Weighted cluster bounds for the infinite-U Hubbard model on the sawtooth chain at n = 5/6

Spin-½ electrons move on an infinite one-dimensional lattice with sites A and B in each cell, and the operators c are projected so that no site is doubly occupied. Each cell's bonds, with the far end's cell offset in brackets, are of two types:
  α (base): A–A(1), with t = 1
  β (teeth): A–B, B–A(1), with t = 0.7
Coordination numbers are 4 for A, and 2 for B.

  H = −Σ_bonds t T_ij,

with T_ij = Σ_σ (c†_iσ c_jσ + h.c.) and n_i = n_i↑ + n_i↓. There are n = 5/6 electrons per site, or 5/3 per cell, and e is the ground-state energy per site. How well do clusters of 2 to 10 sites bound e from below?

Bounds are rounded outwards (lower ones down, upper ones up), and levels are rounded down unless marked “about”. Unless stated otherwise, gaps and percentages come from the printed numbers.

Single bonds. Sharing each site's terms equally among its bonds writes H − μ Σ n_i, with μ = 2, as a sum of two-site operators h.
  α, 1 per cell (1 = A, 2 = A): h = −T_12 − 0.5(n_1 + n_2). With N = 0 to 2 electrons the lowest levels are 0, −1.5 and −1.
  β, 2 per cell (1 = A, 2 = B): h = −0.7 T_12 − 0.5 n_1 − n_2. The levels are 0, −0.75 − 0.05√221 ≥ −1.4934 and −1.5.
A cell has ⟨Σ n_i⟩ = 5/3, so e ≥ [−1.5 + 2 × (−1.5) + 2 × 5/3]/2 ≥ −0.5834.

Upper bounds come from trial states. Uncorrelated sites, filled at random, have energy 0. A Fermi sea with one fixed spin direction on each site (a net spin of 0.42 per site) gives e ≤ −0.2936. Matrix-product states of bond dimension 16 and 40 give e ≤ −0.3881 and −0.3885. A gap is the distance from a lower bound to −0.3885, relative to the energy 0.3885 gained over the uncorrelated sites.

Anderson's clusters. Averaging a ground state over the lattice's symmetries keeps its energy and gives equivalent terms equal means. So if a cluster operator h has the same total coefficient, for each type of term, as one cell of H − μ Σ n_i, then 2e − (5/3)μ = ⟨h⟩, which is at least the lowest level λ of h over all sectors of particle number and Sᶻ. Each bound has its own best μ, and a cluster's means refer to a mixture of the lowest states of h with the right density. The table gives the lower bound on e when each total is shared equally, and when the shares are optimized. Sites are named by position, so B1 is site B of cell 1.
row | sites | shape | bonds | largest sector | equal weights | optimized | gap | seconds
(a) | A0 B0 A1 | triangle | 1α 2β | 6 | −0.4535 | −0.4535 | 17% | <0.1
(b) | A0 B0 A1 A2 | triangle, one dangling site | 2α 2β | 12 | −0.4877 | −0.4535 | 17% | <0.1
(c) | A0 B0 A1 B1 | triangle, one dangling site | 1α 3β | 12 | −0.4645 | −0.4535 | 17% | <0.1
(d) | A0 B0 A1 B1 A2 | two triangles | 2α 4β | 30 | −0.4785 | −0.4535 | 17% | <0.1
(e) | A0 B0 A1 B1 A2 A3 | two triangles, one dangling site | 3α 4β | 90 | −0.4655 | −0.4307 | 11% | 0.1
(f) | A0 B0 A1 B1 A2 B2 | two triangles, one dangling site | 2α 5β | 90 | −0.4827 | −0.4535 | 17% | 0.1
(g) | A0 B0 A1 B1 A2 B2 A3 | three triangles | 3α 6β | 210 | −0.4397 | −0.4197 | 8.0% | 0.2
(h) | A0 B0 A1 B1 A2 B2 A3 A4 | three triangles, one dangling site | 4α 6β | 560 | −0.4366 | −0.4112 | 5.8% | 0.5
(i) | A0 B0 A1 B1 A2 B2 A3 B3 | three triangles, one dangling site | 3α 7β | 560 | −0.4349 | −0.4159 | 7.1% | 0.4
(j) | A0 B0 A1 B1 A2 B2 A3 B3 A4 | four triangles | 4α 8β | 1680 | −0.4262 | −0.4062 | 4.6% | 0.7
(k) | A0 B0 A1 B1 A2 B2 A3 B3 A4 A5 | four triangles, one dangling site | 5α 8β | 4200 | −0.4336 | −0.4044 | 4.1% | 14
(l) | A0 B0 A1 B1 A2 B2 A3 B3 A4 B4 | four triangles, one dangling site | 4α 9β | 4200 | −0.4259 | −0.4053 | 4.3% | 19
With equal weights (b), (c), (d), (e), (f) and (k) each lose to some smaller cluster. Optimized, (g) with 7 sites beats every equal-weight row.

Number the sites as listed, from 1. Row (b) has bonds α 13 34, β 12 23. Its optimized weights, at μ = 2.72, round to
  h = −0.29 T_13 − 0.71 T_34 − 0.89 T_12 − 0.51 T_23 − 0.75 n_1 − 1.26 n_3 − 0.71 n_4 − 2.72 n_2.
With 0, 1, 2, … electrons the lowest levels are about 0.00, −3.25, −4.94, −5.440, −5.440. The proved minimum gives e ≥ [−5.4402 + 2.72 × 5/3]/2 ≥ −0.4535.

Row (e) has bonds α 13 35 56, β 12 23 34 45. Its optimized weights, at μ = 1.74, round to
  h = −0.26 T_13 − 0.37 T_35 − 0.37 T_56 − 0.13 T_12 − 0.32 T_23 − 0.49 T_34 − 0.46 T_45 − 0.1 n_1 − 0.8 n_3 − 0.7 n_5 − 0.14 n_6 − 0.47 n_2 − 1.27 n_4.
The levels are about 0.00, −1.92, −2.98, −3.52, −3.764, −3.761, −3.48. The proved minimum gives e ≥ [−3.7642 + 1.74 × 5/3]/2 = −0.4321. A separate certificate, not shown, has less rounded coefficients, and its own minimum over all particle numbers gives −0.4307.

Row (j) has bonds α 13 35 57 79, β 12 23 34 45 56 67 78 89. In its certificate, at μ = 1.79, h is the sum over rows of the coefficient times the average of the operators.
operators | equal share | mean at equal shares (uncertified) | optimized coefficient, rounded
T_ij on α bonds, total −1:
  T_13, T_79 | 1/2 | 0.45 | −0.34
  T_35, T_57 | 1/2 | 0.49 | −0.66
T_ij on β bonds, total −1.4:
  T_12, T_89 | 1/4 | 0.23 | −0.05
  T_23, T_78 | 1/4 | 0.33 | −0.26
  T_34, T_67 | 1/4 | 0.29 | −0.5
  T_45, T_56 | 1/4 | 0.25 | −0.59
n_i on A, total −1.79:
  n_1, n_9 | 2/5 | 0.84 | −0.17
  n_3, n_7 | 2/5 | 0.67 | −0.94
  n_5 | 1/5 | 0.72 | −0.68
n_i on B, total −1.79:
  n_2, n_8 | 1/2 | 0.92 | −0.32
  n_4, n_6 | 1/2 | 0.92 | −1.47
The levels are about 0.00, −1.41, −2.39, −2.98, −3.41, −3.57, −3.71, −3.796, −3.795, −3.58. The proved minimum gives e ≥ [−3.7962 + 1.79 × 5/3]/2 ≥ −0.4065. A separate certificate with less rounded coefficients gives −0.4062. Equal weights let ⟨n_1⟩ exceed ⟨n_3⟩ by 0.17, and the optimum brings both to about 0.75.

Reweighting (j) gains 0.0200, or 53% of its gap at equal weights. By the unrounded bounds of separate runs, reweighting only n_i gives 60% of that gain and only T_ij gives 41%.

The gap 0.0177 of (j) splits among the terms of H by the difference of their uncertified means:
term | coefficient per site | mean in the bound | in the best trial state | part of the gap
T_ij on α bonds | −0.5 | 0.4465 | 0.4234 | 0.0116
T_ij on β bonds | −0.7 | 0.2612 | 0.2527 | 0.0060
These approximate parts add up to 0.0176.

Result: −0.4044 ≤ e ≤ −0.3885, a gap of 4.1%. The lower bound comes from row (k), by a separate certificate that is not shown. The best mean-field energy found, −0.2936, is too high by 0.0949 to 0.1108.